Does a stack of three dielectric layers reflect at every angle up to 45°?

An infinite stack of period 1 has thicknesses d = 0.4, 0.4 and 0.2 and permittivities ε = 8, 10 and 20. Let ν be the period over the vacuum wavelength, and λ = (2πν)². Light that has angle θ in vacuum obeys −(p u′)′ = λ w u, with p = 1 and w = ε − sin²θ for TE waves, or p = 1/ε and w = 1 − sin²θ/ε for TM waves. The first gap runs from ν₁ to ν₂. Is any frequency in it for both polarizations and all θ ≤ 45°?

Bounds are rounded outwards (lower ones down, upper ones up). Percentages come from the printed numbers.

As θ grows w falls, so by min–max every edge rises, and only ν₂ at 0° and ν₁ at 45° matter. At 0° the two polarizations have the same bands, so start there with TE. The edges are the two lowest antiperiodic eigenvalues λⱼ = 1/xⱼ, and by Hadamard's theorem the period's transfer matrix has (2 + tr T)/4 = Π(1 − λxⱼ). A layer with r = d/p, m = wd and φ² = λrm multiplies (u, pu′) by [[cos φ, r sin φ/φ], [−λm sin φ/φ, cos φ]]. The running product T is a power series with exact rational coefficients, shown here cut short and rounded:

through layer | r | m | T₁₁ | T₁₂ | T₂₁ | T₂₂
1 | 0.4 | 3.2 | 1 − 0.64λ + 0.068267λ² | 0.4 − 0.085333λ | −3.2λ + 0.68267λ² | 1 − 0.64λ + 0.068267λ²
2 | 0.4 | 4 | 1 − 2.72λ + 1.3013λ² | 0.8 − 0.768λ | −7.2λ + 6.8693λ² | 1 − 3.04λ + 1.4549λ²
3 | 0.2 | 4 | 1 − 4.56λ + 3.9819λ² | 1 − 1.7227λ | −11.2λ + 21.163λ² | 1 − 6.64λ + 6.1963λ²

The full, unrounded product has
(2 + tr T)/4 ≈ 1 − 2.8 λ + 2.54453 λ² − 0.919768 λ³ + 0.177907 λ⁴ − 0.0214070 λ⁵ + …

The xⱼ are the Green's operator's eigenvalues, all positive, and Newton's identities give its traces sₙ = Σ xⱼⁿ:
s₁ = Σr Σm/4 = 1×11.2/4 = 2.8
s₂ ≈ 2.8 s₁ − 2.54453 × 2 ≈ 2.75094
s₃ ≈ 2.8 s₂ − 2.54453 s₁ + 0.919768 × 3 ≈ 3.33725
s₄ ≈ 2.8 s₃ − 2.54453 s₂ + 0.919768 s₁ − 0.177907 × 4 ≈ 4.20817
s₅ ≈ 2.8 s₄ − 2.54453 s₃ + 0.919768 s₂ − 0.177907 s₁ + 0.0214070 × 5 ≈ 5.43027

Since x₁ ≤ s₁, ν₁ ≥ 0.0951 (Lyapunov, Krein). The ratio sₙ/sₙ₋₁ bounds x₁ from below, being a weighted mean of the xⱼ. Likewise the roots of (s₃ − xs₂)(s₅ − xs₄) = (s₄ − xs₃)² are Ritz values, and bound x₁ and x₂ from below. From these s₂ to s₅, x² − 2.0370x + 0.94146 ≈ 0, so x₁ ≥ 1.3281 and x₂ ≥ 0.708. Each leaves less of s₅ for the other: x₁⁵ + x₂⁵ ≤ s₅, with x₂ ≤ x₁, gives x₁ ≤ 1.3934 and x₂ ≤ 1.06. The exact traces confirm all four. Without rounding, in terms of ν = 1/(2π√x), and ending at other traces, against a true gap of about 0.029724 (uncertified, from the roots of 2 + tr T):

last trace | ν₁ | ν₂ | share of the gap proved
1 | ≥ 0.0951 | ≥ 0.134 | none
2 | [0.123, 0.161] | ≥ 0.146 | none
3 | [0.130, 0.145] | ≥ 0.147 | 6.73%
4 | [0.1329, 0.1413] | [0.150, 0.361] | 29.3%
5 | [0.1348, 0.1381] | [0.155, 0.190] | 56.9%
6 | [0.13595, 0.13642] | [0.1627, 0.1687] | 88.4%
7 | [0.136121, 0.136165] | [0.16538, 0.16622] | 98.3%
8 | [0.1361377, 0.1361416] | [0.16579, 0.16591] | 99.7%
9 | [0.1361391, 0.1361396] | [0.165854, 0.165870] | 99.97%

For TM at 45°:

through layer | r | m | T₁₁ | T₁₂ | T₂₁ | T₂₂
1 | 3.2 | 0.375 | 1 − 0.6λ + 0.06λ² | 3.2 − 0.64λ | −0.375λ + 0.075λ² | 1 − 0.6λ + 0.06λ²
2 | 4 | 0.38 | 1 − 2.86λ + 1.2923λ² | 7.2 − 6.4853λ | −0.755λ + 0.68427λ² | 1 − 2.576λ + 1.1635λ²
3 | 4 | 0.195 | 1 − 6.27λ + 5.5627λ² | 11.2 − 20.117λ | −0.95λ + 1.5618λ² | 1 − 4.37λ + 3.6407λ²

The full, unrounded product has
(2 + tr T)/4 ≈ 1 − 2.66 λ + 2.30084 λ² − 0.791997 λ³ + 0.145901 λ⁴ − 0.0167207 λ⁵ + …

s₁ = Σr Σm/4 = 11.2×0.95/4 = 2.66
s₂ ≈ 2.66 s₁ − 2.30084 × 2 ≈ 2.47392
s₃ ≈ 2.66 s₂ − 2.30084 s₁ + 0.791997 × 3 ≈ 2.83638
s₄ ≈ 2.66 s₃ − 2.30084 s₂ + 0.791997 s₁ − 0.145901 × 4 ≈ 3.37578
s₅ ≈ 2.66 s₄ − 2.30084 s₃ + 0.791997 s₂ − 0.145901 s₁ + 0.0167207 × 5 ≈ 4.10836

From these s₂ to s₅, x² − 1.9218x + 0.83882 ≈ 0, so x₁ ≥ 1.2516 and x₂ ≥ 0.670. Then x₁ ≤ 1.3178 and x₂ ≤ 1.01. The exact traces confirm all four. Without rounding, in terms of ν = 1/(2π√x), and ending at other traces, against a true gap of about 0.0293974:

last trace | ν₁ | ν₂ | share of the gap proved
1 | ≥ 0.0975 | ≥ 0.138 | none
2 | [0.126, 0.166] | ≥ 0.150 | none
3 | [0.133, 0.149] | ≥ 0.151 | 6.80%
4 | [0.1367, 0.1454] | [0.153, 0.376] | 25.9%
5 | [0.1386, 0.1423] | [0.158, 0.195] | 53.4%
6 | [0.13989, 0.14043] | [0.1662, 0.1725] | 87.7%
7 | [0.140092, 0.140144] | [0.16900, 0.16989] | 98.2%
8 | [0.1401116, 0.1401162] | [0.16944, 0.16956] | 99.7%
9 | [0.1401133, 0.1401138] | [0.169502, 0.169518] | 99.97%

So ν₁ at 45° lies in [0.1401133, 0.1401138] for TM, and nine traces likewise put it in [0.13870, 0.13871] for TE, against [0.165854, 0.165870] for ν₂ at 0°. Hence 0.1401138 < ν < 0.165854 is in the gap throughout, which is 87% of the gap proved at 0°.